Orientation of 1-chloropropyne in 60 kV/cm and 30 GW/cm²

Treat 1-chloropropyne (SMILES CC#CCl) as a rigid symmetric top with B = 2.209 GHz. A static field of 60 kV/cm acts on its dipole of 1.4 D, and a nonresonant laser of 30 GW/cm², polarized along that field, acts on its polarizability anisotropy of 6.5 Å³ (B3LYP/def2-SVPD). The coupling is 0.5034 GHz per D·kV/cm and 0.3163 GHz per Å³·GW/cm². In units of B, rounded, with constants dropped and nuclear spin ignored,

H = J² − 19.1 cos θ − 27.9 cos²θ,

where θ is the angle between axis and field. The angular momentum J has projection M = 1 on the field and K = 0 on the axis. Bound the lowest energy E in this sector, and its ⟨cos θ⟩. All claims are about this model, not about experiment.

Bounds, including derived ones and the tabulated min U and max U, are rounded outwards (lower ones down, upper ones up). Slacks come from the printed numbers.

Put c = cos θ and write the state's θ dependence as (1 − c²)^(1/2)f(c). Then H takes f to −(1 − c²)f″ + 4cf′ + (2 − 19.1c − 27.9c²)f. Dropping the derivatives gives E ≥ −45.00, from c = 1. The field-free state f = 1 has ⟨c⟩ = 0 and ⟨c²⟩ = 0.2, so E ≤ −3.58.

For f = exp(∫W dc) the local energy is

U = 2 − 19.1c − 27.9c² + 4cW − (1 − c²)(W′ + W²),

and Barta's inequalities put E between its least and greatest values on [−1, 1]. The least is concave in W, so finding a good polynomial W is a convex problem.

W = 4.78 gives U ≈ −20.848 + 0.02c − 5.052c², with minima −25.92 at c = −1 and −25.88 at c = 1.

W = 4.8 + 0.42c gives U = −21.46 − 3.932c − 2.9364c² + 4.032c³ + 0.1764c⁴, with minima −24.320 at c = −1 and −24.357 at c = 0.83.

W = 4.973 + 0.4117c − 0.198c² gives U ≈ −23.14243 − 2.90677c + 0.68904c² + 3.0698c³ − 1.83902c⁴ − 0.16303c⁵ + 0.0392c⁶, with minima −24.2532 at c = −1, −24.2534 at c = 0.75 and −24.2532 at c = 1.

In the table, Ritz's upper bound uses a polynomial f of one degree more than W. Degree 25 gives E ≤ −24.23919201, which is 20.7 below the field-free state's energy. Slack is the distance from min U up to that bound, relative to 20.7. The moments are those of the dual optimum, an uncertified distribution on the lowest points of U.

degree of W | min U | slack | max U | Ritz | ⟨c⟩ | ⟨c²⟩ | time
0 | −26.0 | 8.5% | −20.8 | −13 | 0.000 | 1.000 | 30 ms
1 | −24.36 | 0.58% | −20.6 | −19.6 | 0.759 | 0.705 | 40 ms
2 | −24.254 | 0.072% | −22.0 | −22.6 | 0.810 | 0.687 | 70 ms
3 | −24.2405 | 0.0063% | −22.9 | −23.81 | 0.816 | 0.684 | 100 ms
5 | −24.239221 | 0.00014% | −23.71 | −24.226 | 0.817 | 0.684 | 200 ms
7 | −24.2391933 | 6.2×10⁻⁶% | −24.01 | −24.23905 | 0.817 | 0.684 | 300 ms

The state of degree 25 has ⟨c⟩ = 0.817 and ⟨c²⟩ = 0.684. Altogether −24.2391933 ≤ E ≤ −24.23919201, or about −53.54 GHz for 1-chloropropyne. Barta's lower bound is closer than Ritz's upper one in every row. The constant W = 19.1/4 would make U flat, and the bound exact, if the cos²θ coupling were W² ≈ 22.8 in place of 27.9.

E is concave in the coupling x = 19.1 of cos θ, with slope −⟨cos θ⟩. Lower bounds on either side (each from its own W), with the Ritz bound at x (rounded up), therefore enclose the slope. W of degree 0 gives E ≥ −26 at x = −10.9 and E ≥ −50 at 49.1, so (−26 + 24)/30 ≤ ⟨cos θ⟩ ≤ (−24 + 50)/30, or −0.07 ≤ ⟨cos θ⟩ ≤ 0.87. W of degree 1 gives E ≥ −16.93 at x = 9.1 and E ≥ −32.5 at 29.1, so (−16.93 + 24.23)/10 ≤ ⟨cos θ⟩ ≤ (−24.23 + 32.5)/10, or 0.730 ≤ ⟨cos θ⟩ ≤ 0.827. W of degree 7 gives E ≥ −24.2146805 at x = 19.07 and E ≥ −24.2637075 at 19.13, so (−24.2146805 + 24.239192)/0.03 ≤ ⟨cos θ⟩ ≤ (−24.239192 + 24.2637075)/0.03, or 0.81705 ≤ ⟨cos θ⟩ ≤ 0.81719. The mean dipole of 1-chloropropyne along the field is between 1.14387 and 1.14407 D.

Gaps and ratios use the printed bounds unless stated. Intermediate decimals and uncertified values are each rounded from full precision. The final lower bound is the table's at degree 7.